Ground-state bootstrap of an anharmonic well in a magnetic field

A spinless particle of unit mass and charge moves in ℝ², with ħ = 1, in a uniform field B = 1 across the plane. H = ½(p − A)² + V, with A = ½B(−y, x) and
  V = −(x² + y²) − 0.25(x² + y²)² + x²y² + 0.5(x² + y²)³ + (x³ − 3xy²).
Bound the ground energy E₀ on both sides.

Bounds, including those on V and trial energies, are rounded outwards (lower ones down, upper ones up). Widths, growth factors and percentages come from the printed numbers, and keep two significant digits.

Expanded,
  H = 0.5p_x² + 0.5p_y² − 0.5xp_y + 0.5yp_x + 0.5x⁶ + 1.5x⁴y² + 1.5x²y⁴ + 0.5y⁶ − 0.25x⁴ + 0.5x²y² − 0.25y⁴ + x³ − 3xy² − 0.875x² − 0.875y².
Means are averaged over the symmetry y → −y with complex conjugation. The equations of motion are
  i[H, x] = p_x + 0.5y
  i[H, y] = p_y − 0.5x
  i[H, p_x] = 0.5p_y − 3x⁵ − 6x³y² − 3xy⁴ + x³ − xy² − 3x² + 3y² + 1.75x
  i[H, p_y] = −0.5p_x − 3x⁴y − 6x²y³ − 3y⁵ − x²y + y³ + 6xy + 1.75y
and stationarity gives
  O = y: ⟨p_y⟩ − 0.5⟨x⟩ = 0
  O = p_x: 0.5⟨p_y⟩ − 3⟨x⁵⟩ − 6⟨x³y²⟩ − 3⟨xy⁴⟩ + ⟨x³⟩ − ⟨xy²⟩ − 3⟨x²⟩ + 3⟨y²⟩ + 1.75⟨x⟩ = 0
  O = xy: ⟨xp_y⟩ + ⟨yp_x⟩ − 0.5⟨x²⟩ + 0.5⟨y²⟩ = 0
  O = xp_x: ⟨p_x²⟩ + 0.5⟨xp_y⟩ + 0.5⟨yp_x⟩ − 3⟨x⁶⟩ − 6⟨x⁴y²⟩ − 3⟨x²y⁴⟩ + ⟨x⁴⟩ − ⟨x²y²⟩ − 3⟨x³⟩ + 3⟨xy²⟩ + 1.75⟨x²⟩ = 0
  O = yp_y: ⟨p_y²⟩ − 0.5⟨xp_y⟩ − 0.5⟨yp_x⟩ − 3⟨x⁴y²⟩ − 6⟨x²y⁴⟩ − 3⟨y⁶⟩ − ⟨x²y²⟩ + ⟨y⁴⟩ + 6⟨xy²⟩ + 1.75⟨y²⟩ = 0
No operator lowers the ground energy, so ⟨O†[H, O]⟩ ≥ 0:
  O = x − iy: −⟨xp_y⟩ + ⟨yp_x⟩ + 0.5⟨x²⟩ + 0.5⟨y²⟩ + 1 ≥ 0
  O = p_x + ip_y: −0.5⟨p_x²⟩ − 0.5⟨p_y²⟩ + 3⟨x⁵p_y⟩ − 3⟨x⁴yp_x⟩ + 6⟨x³y²p_y⟩ − 6⟨x²y³p_x⟩ + 3⟨xy⁴p_y⟩ − 3⟨y⁵p_x⟩ − ⟨x³p_y⟩ − ⟨x²yp_x⟩ + ⟨xy²p_y⟩ + ⟨y³p_x⟩ + 3⟨x²p_y⟩ + 6⟨xyp_x⟩ − 3⟨y²p_y⟩ − 1.75⟨xp_y⟩ + 1.75⟨yp_x⟩ + 9⟨x⁴⟩ + 18⟨x²y²⟩ + 9⟨y⁴⟩ − ⟨x²⟩ − ⟨y²⟩ − 1.75 ≥ 0
  O = p_x − ip_y: 0.5⟨p_x²⟩ + 0.5⟨p_y²⟩ − 3⟨x⁵p_y⟩ + 3⟨x⁴yp_x⟩ − 6⟨x³y²p_y⟩ + 6⟨x²y³p_x⟩ − 3⟨xy⁴p_y⟩ + 3⟨y⁵p_x⟩ + ⟨x³p_y⟩ + ⟨x²yp_x⟩ − ⟨xy²p_y⟩ − ⟨y³p_x⟩ − 3⟨x²p_y⟩ − 6⟨xyp_x⟩ + 3⟨y²p_y⟩ + 1.75⟨xp_y⟩ − 1.75⟨yp_x⟩ + 9⟨x⁴⟩ + 18⟨x²y²⟩ + 9⟨y⁴⟩ − ⟨x²⟩ − ⟨y²⟩ − 1.75 ≥ 0
  O = p_x − ix: −⟨p_x²⟩ + 0.5⟨xp_y⟩ − 0.5⟨yp_x⟩ − 3⟨x⁶⟩ − 6⟨x⁴y²⟩ − 3⟨x²y⁴⟩ + 8.5⟨x⁴⟩ + 8⟨x²y²⟩ + 1.5⟨y⁴⟩ − 3⟨x³⟩ + 3⟨xy²⟩ + 0.25⟨x²⟩ + 0.5⟨y²⟩ + 3⟨x⟩ − 0.375 ≥ 0
  O = p_y − iy: −⟨p_y²⟩ + 0.5⟨xp_y⟩ − 0.5⟨yp_x⟩ − 3⟨x⁴y²⟩ − 6⟨x²y⁴⟩ − 3⟨y⁶⟩ + 1.5⟨x⁴⟩ + 8⟨x²y²⟩ + 8.5⟨y⁴⟩ + 6⟨xy²⟩ + 0.5⟨x²⟩ + 0.25⟨y²⟩ − 3⟨x⟩ − 0.375 ≥ 0
Products of x and p are Weyl-ordered.

The lowest Landau level and V ≥ −2.219, which a sum of squares proves, give E₀ ≥ −1.719.

By themselves, squares O†O with O above weight 3 add nothing, since their leading terms can't cancel. They count in the rows that impose both ⟨O†O⟩ ≥ 0 and ⟨O†[H, O]⟩ ≥ 0. The weights are 1 for x and y and 3 for each momentum. The table has the least and greatest ⟨H⟩ that the constraints allow, for all O up to a weight, from exactly checked semidefinite duals. The width between them is relative to E₀ − min V ≈ 2.82.

constraints | free moments | lower | upper | width | seconds
squares only | 27 | 0.12 | none | — | 0.01
both, weight 3 | 27 | 0.12 | 1.32 | 0.43 | 0.08
both, weight 4 | 48 | 0.559 | 0.81 | 0.089 | 0.3
both, weight 5 | 76 | 0.5924 | 0.75 | 0.056 | 1
both, weight 6 | 106 | 0.60136 | 0.6071 | 0.0020 | 3
both, weight 7 | 148 | 0.6015270 | 0.6015339 | 2.4×10⁻⁶ | 12
both, weight 8 | 202 | 0.60152832 | 0.60152838 | 2.1×10⁻⁸ | 53

A trial state with 46 oscillator states a mode gives E₀ ≤ 0.60152835. With constraints left out at weight 6, each bound's distance from the opposite end of the best interval, [0.60152832, 0.60152835], grows by the factor in brackets:

restriction | lower | upper
momenta appear in no product | 0.551 (×300) | 1.27 (×120)
no product of two momenta | 0.60072 (×4.8) | 0.684 (×15)
no O above weight 3 mixes variables | 0.576 (×150) | 0.98 (×68)
⟨O†[H, O]⟩ ≥ 0 only to weight 5, stationarity kept | 0.60124 (×1.7) | 0.6104 (×1.6)
⟨O†O⟩ only to weight 5 | 0.5989 (×16) | 0.73 (×23)

With ⟨H⟩ at most the trial state's energy, the constraints bound other means, beside uncertified values.

mean of | certified at weight 6 | an optimum with squares only
L = xp_y − yp_x | [0.03412, 0.03494] | 0.35
x² + y² | [0.7300, 0.7313] | 1.16
x | [−0.0406, −0.0374] | −0.057
x² − y² | [0.0183, 0.0205] | −0.011
(x² + y²)² | [0.8883, 0.8905] | 1.52

The trial states (x + iy)ᵐ exp(−(x² + y²)/4v) have energies
  m = 0: 0.25/v − 1.75v − v² + 24v³ ≤ 0.852 at v = 0.28
  m = 1: 0.5/v − 0.5 − 3.5v − 3v² + 96v³ ≤ 1.879 at v = 0.23
At B = 0, weight 6 and a trial state put the ground energy in [0.51747, 0.51771], so the diamagnetic shift is in [0.083818, 0.084059]. Keeping the zero-field state adds B²⟨x² + y²⟩/8 ≈ 0.09329, which is 11% above the shift's upper bound. In other fields, at weight 6:

B | E₀ | ⟨xp_y − yp_x⟩
0.5 | [0.5386, 0.5449] | [0.0159, 0.0187]
1.5 | [0.7029, 0.7101] | [0.0537, 0.0620]
2 | [0.839, 0.850] | [0.077, 0.096]